The equation of state of the mass-imbalanced Hubbard model on the diamond chain

Spin-½ electrons move on an infinite one-dimensional lattice with sites A, B and C in each cell. Each cell's bonds, with the far end's cell offset in brackets, are A–B, A–C, B–A(1), C–A(1). Coordination numbers are 4 for A, and 2 for B and C.

  H = Σ_bonds [−t↑ T↑_ij − t↓ T↓_ij] + Σ_sites U d_i,

with T↑_ij = c†_i↑ c_j↑ + h.c., T↓_ij = c†_i↓ c_j↓ + h.c., n_i = n_i↑ + n_i↓ and d_i = n_i↑ n_i↓. Here t↑ = 1, t↓ = 0.8 and U = 2. Let e(n) be the ground-state energy per site at n electrons per site. What do bounds on it prove about the chemical potential, the charge gap at n = 1 and phase separation?

Bounds are rounded outwards (lower ones down, upper ones up), the lines' intercepts down and trial values Φ up. Percentages come from the printed numbers.

Lower bounds come from Anderson's argument. In a symmetry-averaged state equivalent terms have equal means, so one cell of H − μ Σ n_i has the same mean as any cluster operator h with the same total coefficient for each type of term. That mean is at least the lowest level of h over all particle numbers. The equivalent sites are B ~ C. The coefficients are optimized on the sites A0 B0 C0 A1, and then on A0 B0 C0 A1 B1 C1 A2 B2, in 9 s a point. Sites are named by position, so B1 is site B of cell 1. Upper bounds are from matrix-product states of bond dimension up to 56. The gap between the two is given relative to the energy that the upper bound gains over uncorrelated sites, filled at random so as to minimize just the on-site terms.

At n = 1, with sites numbered from 1 as listed, the coefficients on four sites, at μ = 1, round to
  h = −3.2(T↓_12 + T↓_13 + T↓_24 + T↓_34)/4 − 4(T↑_12 + T↑_13 + T↑_24 + T↑_34)/4 + 2(d_1 + d_4)/2 + 4(d_2 + d_3)/2 − (n_1 + n_4)/2 − 2(n_2 + n_3)/2.
With 0, 1, 2, … electrons the lowest levels are about 0.00, −2.77, −4.83, −5.37, −5.688, −5.37, −4.83, −2.77, 0.00. The proved minimum gives e ≥ [−5.6876 + 1 × 3]/3 ≥ −0.896.

The table's other lower bounds, including all those on 8 sites, come from separate certificates that are not shown. Unless stated otherwise, what follows uses the better lower bound in each row. Each certificate holds at every density, as a line of slope μ below e(n).
n | lower bound, 4 sites | lower bound, 8 sites | upper bound | uncorrelated sites | gap | the better bound's line
1/6 | −0.472 | −0.441 | −0.424 | 0 | 4.0% | −0.102 − 2.039n
1/3 | −0.841 | −0.758 | −0.716 | 0 | 5.9% | −0.243 − 1.546n
1/2 | −1.105 | −0.946 | −0.887 | 0 | 6.7% | −0.627 − 0.639n
2/3 | −1.037 | −0.947 | −0.900 | 0 | 5.2% | −1.212 + 0.397n
5/6 | −0.968 | −0.878 | −0.819 | 0 | 7.2% | −1.233 + 0.426n
1 | −0.896 | −0.785 | −0.737 | 0 | 6.5% | −1.785 + n
7/6 | −0.635 | −0.545 | −0.486 | 0.333 | 7.2% | −2.382 + 1.574n
Exactly, e(0) = 0 and e(2) = 2.

Since e is convex, its slopes on either side of n lie between those of any chords to a lower and a higher density. The best chords give:
  n = 1/6: μ ≥ (−0.441 − 0)/(1/6) ≥ −2.65 and μ ≤ (−0.716 + 0.441)/(1/6) ≤ −1.65
  n = 1/3: μ ≥ (−0.758 + 0.424)/(1/6) ≥ −2.01 and μ ≤ (−0.887 + 0.758)/(1/6) ≤ −0.77
  n = 1/2: μ ≥ (−0.946 + 0.716)/(1/6) ≥ −1.38 and μ ≤ (−0.900 + 0.946)/(1/6) ≤ 0.28
  n = 2/3: μ ≥ (−0.947 + 0.887)/(1/6) ≥ −0.36 and μ ≤ (−0.737 + 0.947)/(1/3) ≤ 0.63
  n = 5/6: μ ≥ (−0.878 + 0.900)/(1/6) ≥ 0.13 and μ ≤ (−0.737 + 0.878)/(1/6) ≤ 0.85
  n = 1: μ ≥ (−0.785 + 0.900)/(1/3) ≥ 0.34 and μ ≤ (−0.486 + 0.785)/(1/6) ≤ 1.80
  n = 7/6: μ ≥ (−0.545 + 0.737)/(1/6) ≥ 1.15 and μ ≤ (2 + 0.545)/(5/6) ≤ 3.06
The charge gap at n = 1, the jump of the slope, is at most 1.80 − 0.34 = 1.46. Chords cannot show that it is positive.

If two densities coexist, e is linear between them. That rules out these pairs, and any that enclose them:
  0 and 1/3: mixed with weights 1/2 and 1/2, they have energy at least −0.379, but e(1/6) ≤ −0.424;
  1/6 and 1/2: mixed with weights 1/2 and 1/2, they have energy at least −0.694, but e(1/3) ≤ −0.716;
  1/3 and 2/3: mixed with weights 1/2 and 1/2, they have energy at least −0.853, but e(1/2) ≤ −0.887;
  1/2 and 1: mixed with weights 2/3 and 1/3, they have energy at least −0.893, but e(2/3) ≤ −0.900;
  5/6 and 7/6: mixed with weights 1/2 and 1/2, they have energy at least −0.712, but e(1) ≤ −0.737;
  1 and 2: mixed with weights 5/6 and 1/6, they have energy at least −0.321, but e(7/6) ≤ −0.486.

At a given μ the density minimizes e − μn. A line a + sn and a trial value Φ of e − μn then require a + (s − μ)n ≤ Φ.
  At μ = −1.3 the state with n = 1/3 reaches −0.282, so n ≥ (−0.282 + 0.102)/(−2.039 + 1.3) ≥ 0.24 and n ≤ (−0.282 + 0.627)/(−0.639 + 1.3) ≤ 0.53.
  At μ = −0.6 the state with n = 1/2 reaches −0.587, so n ≥ (−0.587 + 0.243)/(−1.546 + 0.6) ≥ 0.36 and n ≤ (−0.587 + 1.212)/(0.397 + 0.6) ≤ 0.63.
  At μ = 0.1 the state with n = 2/3 reaches −0.966, so n ≥ (−0.966 + 0.627)/(−0.639 − 0.1) ≥ 0.45 and n ≤ (−0.966 + 1.233)/(0.426 − 0.1) ≤ 0.82.
  At μ = 0.9 the state with n = 1 reaches −1.637, so n ≥ (−1.637 + 1.233)/(0.426 − 0.9) ≥ 0.85 and n ≤ (−1.637 + 2.382)/(1.574 − 0.9) ≤ 1.11.